Building the Kantorovich potential of four electrons on 13 sites of a triangular lattice

A finite lattice model has four electrons, at most one per site. Along two unit vectors at 60°, the sites are A (1,0), B (2,0), C (3,0), D (0,1), E (1,1), F (2,1), G (3,1), H (0,2), J (2,2), K (3,2), L (0,3), M (2,3), P (0,4):

   A B C
  D E F G
   H   J K
    L   M
     P

The Coulomb pair energy 60/r is rounded to w = 60, 35, 30, 23, 20, 17, 17 at squared distances r² = 1, 3, 4, 7, 9, 12, 13. The mean occupations are ρ = A 0.2, B 0.3, C 0.3, D 0.2, E 0.4, F 0.5, G 0.3, H 0.4, J 0.4, K 0.2, L 0.3, M 0.3, P 0.2. A plan is a mixture of configurations (lists of occupied sites) with these means, and V is the least mean repulsion of any plan. No quantum state with these occupations has less.

The pair energies are
   B  C  D  E  F  G  H  J  K  L  M  P
A 60 30 60 60 35 23 35 23 17 23 17 17
B    60 35 60 60 35 30 30 23 23 20 17
C       23 35 60 60 23 35 30 20 23 17
D          60 30 20 60 23 17 30 17 20
E             60 30 60 35 23 35 23 23
F                60 35 60 35 30 30 23
G                   23 60 60 23 35 20
H                      30 20 60 23 30
J                         60 35 60 30
K                            23 60 23
L                               30 60
M                                  35

Given any potential u on the sites, call a configuration's repulsion minus its sum of u its net energy. If c is the lowest of the 715 net energies, averaging gives V ≥ c + Σ u_i ρ_i. Start from the Hartree potential Σ_{j≠i} w_ij ρ_j, rounded: u = A 129, B 146, C 136, D 129, E 156, F 159, G 146, H 130, J 149, K 129, L 123, M 116, P 101. The lowest are BDGL, CEKL, with c = 166 − 146 − 129 − 146 − 123 = −378, so V ≥ −378 + 551.2 = 173.2.

If every lowest configuration has at most k electrons in a set S, but ρ(S) > k, raising u on S by δ gains δ(ρ(S) − k), until a fuller configuration ties. Each step scans many sets for an S with a large gain. It lists the configurations that are lowest, then one that ties with them soonest and its present net energy.
1. S = BEFHJ has ρ = 2 but gets 1 from BDGL, CEKL. BGHM has 2 there, at 166 − 146 − 146 − 130 − 116 = −372, so δ = 6. Now u = (129, 152, 136, 129, 162, 165, 146, 136, 155, 129, 123, 116, 101), c = −384, V ≥ 179.2.
2. S = FJM has ρ = 1.2 but gets at most 1 from BDGL, BGHM, CEKL. AFHM has 2 there, at 175 − 129 − 165 − 136 − 116 = −371, so δ = 13. Now u = (129, 152, 136, 129, 162, 178, 146, 136, 168, 129, 123, 129, 101), c = −397, V ≥ 181.8.
3. S = EFGP has ρ = 1.4 but gets 1 from AFHM, BFHM, BGHM. CEJP has 2 there, at 175 − 136 − 162 − 168 − 101 = −392, so δ = 5. Now u = (129, 152, 136, 129, 167, 183, 151, 136, 168, 129, 123, 129, 106), c = −402, V ≥ 183.8.
4. S = DEFGHJL has ρ = 2.5 but gets 2 from AFHM, BFHM, BGHM, CEJP. DFGM has 3 there, at 192 − 129 − 183 − 151 − 129 = −400, so δ = 2. Now u = (129, 152, 136, 131, 169, 185, 153, 138, 170, 129, 125, 129, 106), c = −406, V ≥ 184.8.
5. S = EFGHJKL has ρ = 2.5 but gets 2 from AFHM, BFHM, BGHM, CEJP, DFGM, DFJP. AFKL has 3 there, at 163 − 129 − 185 − 129 − 125 = −405, so δ = 1. Now u = (129, 152, 136, 131, 170, 186, 154, 139, 171, 130, 126, 129, 106), c = −408, V ≥ 185.3.
6. S = ABCDEFGHLP has ρ = 3.1 but gets 3 from AFHM, AFKL, BFHM, BGHJ, BGHM, CEJL, CEJP, DFGM, DFJP, DFKL. DFGL has 4 there, at 193 − 131 − 186 − 154 − 126 = −404, so δ = 4. Now u = (133, 156, 140, 135, 174, 190, 158, 143, 171, 130, 130, 129, 110), c = −420, V ≥ 185.7.
7. S = ABDE has ρ = 1.1 but gets 1 from AFHM, AFKL, BFHM, BGHJ, BGHM, CEJL, CEJP, DFGL, DFGM, DFGP, DFJP, DFKL. BDFM has 2 there, at 192 − 156 − 135 − 190 − 129 = −418, so δ = 2. Now u = (135, 158, 140, 137, 176, 190, 158, 143, 171, 130, 130, 129, 110), c = −422, V ≥ 185.9.
8. S = CEFGHK has ρ = 2.1 but gets at most 2 from AFHM, AFKL, BDFM, BFHM, BGHJ, BGHM, CEJL, CEJP, DFGL, DFGM, DFGP, DFJP, DFKL. AFHK has 3 there, at 177 − 135 − 190 − 143 − 130 = −421, so δ = 1. Now u = (135, 158, 141, 137, 177, 191, 159, 144, 171, 131, 130, 129, 110), c = −424, V ≥ 186.
9. S = ABDE has ρ = 1.1 but gets 1 from AFHK, AFHM, AFKL, BFHM, BGHJ, BGHM, CEJL, CEJP, DFGL, DFGM, DFGP, DFKL. BDFM has 2 there, at 192 − 158 − 137 − 191 − 129 = −423, so δ = 1. Now u = (136, 159, 141, 138, 178, 191, 159, 144, 171, 131, 130, 129, 110), c = −425, V ≥ 186.1.

No set is short now, yet the lowest configurations still can't be mixed into ρ. Maximizing over all potentials at once, a linear program, gives u = (138, 161, 142, 138, 181, 193, 161, 144, 171, 131, 130, 129, 110), c = −429 and V ≥ 186.2. Its lowest configurations do yield a plan, which attains that bound:
probability | configuration | repulsion | sum of u
0.2 | CEJP | 35 + 35 + 17 + 35 + 23 + 30 = 175 | 604
0.1 | AFHK | 35 + 35 + 17 + 35 + 35 + 20 = 177 | 606
0.1 | AFHM | 35 + 35 + 17 + 35 + 30 + 23 = 175 | 604
0.1 | BDFM | 35 + 60 + 20 + 30 + 17 + 30 = 192 | 621
0.1 | BGHJ | 35 + 30 + 30 + 23 + 60 + 30 = 208 | 637
0.1 | BGHM | 35 + 30 + 20 + 23 + 35 + 23 = 166 | 595
0.1 | CEJL | 35 + 35 + 20 + 35 + 35 + 35 = 195 | 624
0.1 | DFGL | 30 + 20 + 30 + 60 + 30 + 23 = 193 | 622
0.1 | EFKL | 60 + 23 + 35 + 35 + 30 + 23 = 206 | 635
Hence V = 0.2·175 + 0.1·177 + 0.1·175 + 0.1·192 + 0.1·208 + 0.1·166 + 0.1·195 + 0.1·193 + 0.1·206 = 186.2, which is 89.45 below the mean field, Σ_{i<j} w_ij ρ_i ρ_j = 275.65. Relative to that 89.45, the gap was 15% initially, 4.9% after step 2, 1.0% after step 5, 0.34% after step 7 and 0.11% after step 9.

Other starting points would have given:
trial potential | u, rounded | lowest | V ≥ | gap
zero | 0, 0, 0, 0, 0, 0, 0, 0, 0, 0, 0, 0, 0 | CDKP | 130 | 63%
the Fermi–Amaldi potential, 3/4 of Σ_{j≠i} w_ij ρ_j | 97, 110, 102, 97, 117, 119, 109, 98, 112, 97, 92, 87, 76 | ACKL, BDGP, BDKL, BDKP, CDKL | 168.7 | 20%
the potential of ρ less the one unit of charge nearest the site (its own first) | 81, 104, 94, 81, 120, 129, 104, 94, 113, 81, 84, 76, 67 | CEJP | 176.9 | 10%